Spin-3/2 Ising model on the honeycomb bilayer, with J₁, J₁′, h and D

The infinite honeycomb bilayer consists of the integer points (x, y, z) with z = 0 or 1 and x − y not divisible by 3, with metric R² = x² + xy + y² + z². Each site has a doubled spin S = ±1 or ±3, and H = Σ J SᵢSⱼ + Σ D Sᵢ² − Σ h Sᵢ, counting each pair once, with couplings labelled by symmetry class.

class | R² | example | pairs per site
1 | 1 | (1,0,0) to (0,1,0), Δz = 0 | 3/2
1′ | 1 | (1,0,0) to (1,0,1), Δz = ±1 | 1/2

Bound the ground-state energy per site, E₀, for (J₁, J₁′, h, D) = (−4, 1, 2, 1), (3, −1, 2, 1) and (−8, −6, 1, 1).

With spatial averages M = ⟨S⟩, Q = ⟨S²⟩ and C = ⟨SᵢSⱼ⟩, the energy per site is E = (3/2)J₁C₁ + (1/2)J₁′C₁′ − hM + DQ. An inequality that holds in every state of a small cluster can be averaged over all the cluster's symmetry images. That makes it a linear constraint on these moments in any configuration, periodic or not. Below, a, b, c, … are the values on a cluster's sites, in order, and brackets give the classes of their pairs. Each step adds a constraint that the last optimum violates, and minimizes E again. The steps were picked from a wider search, with the final certificate known.

For (−4, 1, 2, 1), E = −2M + Q − 6C₁ + (1/2)C₁′. Term by term, E ≥ −127/2 at the moments (M, Q, C₁, C₁′) = (3, 1, 9, −9).
On the site a (1,0,0), ⟨(a−2)²⟩ = 4 − 4M + Q ≥ 1, as the sum is odd, so L₁ = 3 − 4M + Q ≥ 0. It was −8 at the last optimum; now linear programming gives E ≥ −119/2 at (1, 1, 9, −9).
On (1,0,0), (1,0,1) [in class 1′], (a+b−1)² ≥ 1 gives L₂ = −2M + Q + C₁′ ≥ 0. It was −10; now E ≥ −109/2 at (1, 1, 9, 1).
On (1,0,0), (0,1,0) [in class 1], (b−a+1)² ≥ 1 gives L₃ = Q − C₁ ≥ 0. It was −8; now E ≥ −105/2 at (3, 9, 9, −3).
On the sites of L₂, (a+b−3)² ≥ 1 gives L₄ = 4 − 6M + Q + C₁′ ≥ 0. It was −8; now E ≥ −101/2 at (1, 9, 9, −7).
On the sites of L₂, −3a − 3b + ab ≥ −9 in all 4² states, so L₅ = 9 − 6M + C₁′ ≥ 0. It was −4; now E ≥ −99/2 at (0, 9, 9, −9).
The certificate is E + 99/2 = L₃ + (1/3)L₅ + 5(9 − C₁) + (1/6)(9 + C₁′), in which no term is negative. From above, a search of periodic cells suggests S = −3 where z ≡ 0 mod 2; otherwise S = +3 (4-site cell). Per cell SᵢSⱼ sums to 54 over 6 and −18 over 2 pairs, which matches the optimum, so E₀ = −99/2.
Relative to the ordering energy (a uniformly random configuration’s energy minus this one’s), 5 + 99/2 = 109/2, the gap went 26%, 18%, 9.2%, 5.5%, 1.8%, 0, and dropping one constraint reopens it to 9.2% (L₃) or 1.8% (L₅). For general couplings the multipliers are D on L₃, h/6 on L₅, (−3J₁ − 2D)/2 on (9 − C₁) and (3J₁′ − h)/6 on (9 + C₁′). Varying h alone, the proof holds for 0 ≤ h ≤ 3. Above 3 the structure is beaten by S = +3 everywhere, with moments (3, 9, 9, 9).

For (3, −1, 2, 1), E = −2M + Q + (9/2)C₁ − (1/2)C₁′. With L₁ to L₅, E ≥ −46 at (1, 1, −9, 9).
On the sites of L₃, (a+b−1)² ≥ 1 gives L₆ = −2M + Q + C₁ ≥ 0. It was −10; now E ≥ −36 at (0, 9, −9, 9).
The certificate is E + 36 = L₆ + (7/2)(9 + C₁) + (1/2)(9 − C₁′). Take S = −3 where x − y ≡ 2 mod 3; otherwise S = +3 (4-site cell). Per cell SᵢSⱼ sums to −54 over 6 and 18 over 2 pairs, which matches the optimum, so E₀ = −36.
Relative to the ordering energy, 5 + 36 = 41, the gap went 24%, 0, and dropping one constraint reopens it to 24% (L₆). For general couplings the multipliers are h/2 on L₆, (h − 2D)/2 on (9 − Q), (3J₁ − h)/2 on (9 + C₁) and −J₁′/2 on (9 − C₁′). Varying h alone, the proof holds for 2 ≤ h ≤ 9.

For (−8, −6, 1, 1), E = −M + Q − 12C₁ − 3C₁′. With L₁ to L₆, E ≥ −129 at (3, 9, 9, 9).
The certificate is E + 129 = L₃ + (3 − M) + 11(9 − C₁) + 3(9 − C₁′). Take S = +3 everywhere. Per cell SᵢSⱼ sums to 54 over 6 and 18 over 2 pairs, which matches the optimum, so E₀ = −129.
Relative to the ordering energy, 5 + 129 = 134, dropping one constraint reopens the gap to 4.5% (L₃). As Q = 9 + L₃ − (9 − C₁), and Q ≤ 9 always, any configuration within ε of E₀ has 9 − (1/11)ε ≤ Q ≤ 9.

The searches whose results were kept took 0.08 s.